A moment bootstrap for the Kondo lattice model on the square lattice at n = 1

Spin-½ electrons move on an infinite two-dimensional lattice. Each site i also has a localized spin ½, labelled i′. The bond vectors, in the lattice basis, are (1,0), (0,1). Each site has four bonds.

  H = −Σ_bonds t T_ij + Σ_sites J_K S_i·S_i′,

with T_ij = Σ_σ (c†_iσ c_jσ + h.c.), q_i = n_i − 1 and S_i the spin at i. Here t = 1 and J_K = 6. There is n = 1 electron per site, and e is the ground-state energy per site. Which families of operators raise the lower bound on e most?

Bounds on e are rounded outwards (lower ones down, upper ones up). Gaps and percentages come from the rounded bounds.

For any operators O_a, the matrix ⟨O_a† O_b⟩ is positive semidefinite. The expectation values (moments) of a ground state averaged over the symmetries of H, particle–hole included, obey this. So the least energy of all symmetric moments that do, and that have the given density, is a lower bound, which a sum of squares certifies. Sites are named by position, so 10 is the site at (1,0). The equation of motion
  [c↑(11), H] = −[c↑(01) + c↑(10) + c↑(12) + c↑(21)] + 3(S(11′)·σ c(11))↑
suggests which O to try, with σ the Pauli matrices.

Positive density matrices on single bonds, kept throughout, give e ≥ −5.5422. At that optimum the amplitudes g = ⟨c†_i↑ c_j↑⟩ around the unprimed orbital of a site have Σg² = 4 × 0.2813² ≈ 0.317, above Pauli's limit ⟨n↑⟩(1 − ⟨n↑⟩) = 0.500 × 0.500 ≈ 0.250. Operators are taken from windows: those of radius 0 to 2, counted in bonds, around the sites 00 01 hold 2, 8 and 18 sites. Taking as O every c_i and c†_i in the largest window gives −5.4976. That optimum has Σg² = 4 × 0.22222² ≈ 0.198. The orbital is empty, spin up, spin down or doubly occupied with probabilities 0.070, 0.430, 0.430 and 0.070, for which Cauchy–Schwarz allows 0.430(√0.070 + √0.070)² ≈ 0.120, so no state has these moments. Adding b_iσ = (2n_i,−σ − 1)c_iσ and S_i′ c_i gives −4.7875. With windows of radius 0, 1 and 2 this bound is −5.5422, −4.7947 and −4.7875.

Upper bounds come from trial states. Uncorrelated sites, filled at random so as to minimize just the on-site terms, have energy −4.5. A Fermi sea among frozen local spins (hardly any net spin) gives e ≤ −2.3571. Separate strips holding 4/5 of the bonds, in matrix-product states of bond dimension 120, give e ≤ −4.6781. A gap is the distance from a lower bound to −4.6781, relative to the energy −4.5 + 4.6781 = 0.1781 gained over the uncorrelated sites.

Each round now tries every remaining family and keeps the best. One-site operators fill the window of radius 2, and the others that of radius 1, which has 9 bonds. Here a pair i, j is a bond; a triple i, j, k is any three connected sites; l is two bonds from i. Adjoints and all spin components are included, and an index may be primed. A ground state also has ⟨[H, O]⟩ = 0, which is tried for number-conserving O of low degree whose equation needs no new moments. Trials above a size limit were skipped. Each entry is the rise of the rounded lower bound, in percent of the distance 0.1094 from −4.7875 to the upper bound, and 0 stands for anything under 0.05.
family | new moments at first | round 1 | round 2 | round 3 | round 4 | round 5
{n_i, n_i², S_i S_i′, S_i, c†_i c_j} | 142 | 0 | 0.2 | 0.7 | 0.1 | 0
{c_i c_i, c_i c_j} | 24 | 0 | 0 | 0.4 | 0 | 0
q_i c_j | 39 | 0 | 0.9 | 1.9 | 0.8 | kept
S_i c_j | 142 | 50.8 | kept | kept | kept | kept
c†_i c_j c_j | 39 | 0 | 0.7 | 1.1 | 0.5 | 0.3
S_i S_j | 168 | 0 | 0 | 0 | 0 | 0
S_i b_j | 142 | 34.7 | 2.9 | 2.0 | kept | kept
c†_i c_j c_k | 478 | 0 | 3.1 | kept | kept | kept
c†_i c_l | 53 | 0 | 0 | 0 | 0 | 0
S_i S_l | 409 | 0 | 0.3 | 0.1 | not tried | not tried
⟨[H, O]⟩ = 0 | 0 | no equations | 0 | 0.5 | 0.3 | 0.1
Once S_i c_j is in, the gain from c†_i c_j c_k grows from 0% to 3.1%. Once c†_i c_j c_k is in, the gain from q_i c_j grows from 0.9% to 1.9%. Most of what S_i b_j offered in round 1 is also supplied by S_i c_j.

In the ladder each row adds to those above it. The last columns are some uncertified means at one optimum. Sums and limits use their unrounded values.
added | moments | largest matrix | seconds for this solve alone | lower bound | gap | S_i·S_i′ | T_ij | Σg² | its Cauchy–Schwarz limit
bonds only | 25 | 10 | <0.1 | −5.5422 | 485% | −0.549 | 1.125 | 0.317 | 0.162
c_i | 30 | 18 | <0.1 | −5.4976 | 460% | −0.620 | 0.889 | 0.198 | 0.120
{b_i, S_i′ c_i} | 60 | 54 | <0.1 | −4.7875 | 61% | −0.705 | 0.279 | 0.020 | 0.038
S_i c_j | 202 | 90 | 0.2 | −4.7319 | 30% | −0.708 | 0.241 | 0.015 | 0.047
c†_i c_j c_k | 806 | 186 | 4 | −4.7285 | 28% | −0.710 | 0.236 | 0.014 | 0.047
S_i b_j | 1219 | 222 | 6 | −4.7263 | 27% | −0.711 | 0.231 | 0.013 | 0.046
q_i c_j | 1323 | 240 | 6 | −4.7254 | 27% | −0.711 | 0.229 | 0.013 | 0.046
c†_i c_j c_j | 1438 | 258 | 9 | −4.7251 | 26% | −0.711 | 0.229 | 0.013 | 0.045

From the bound −4.7251 after round 5, leaving out S_i c_j costs 0.0194; {b_i, S_i′ c_i} costs 0.0108; c_i costs 0.0063; c†_i c_j c_k costs 0.0024; S_i b_j costs 0.0007; q_i c_j costs 0.0006; c†_i c_j c_j costs 0.0003.

The gap 0.0470 of the best bound splits among the terms of H by the difference of their uncertified means:
term | coefficient per site | mean in the bound | in the best trial state | part of the gap
S_i·S_i′ | 6 | −0.7113 | −0.7203 | −0.054
T_ij | −2 | 0.2288 | 0.1782 | 0.101

Result: −4.7251 ≤ e ≤ −4.6781, a gap of 26%.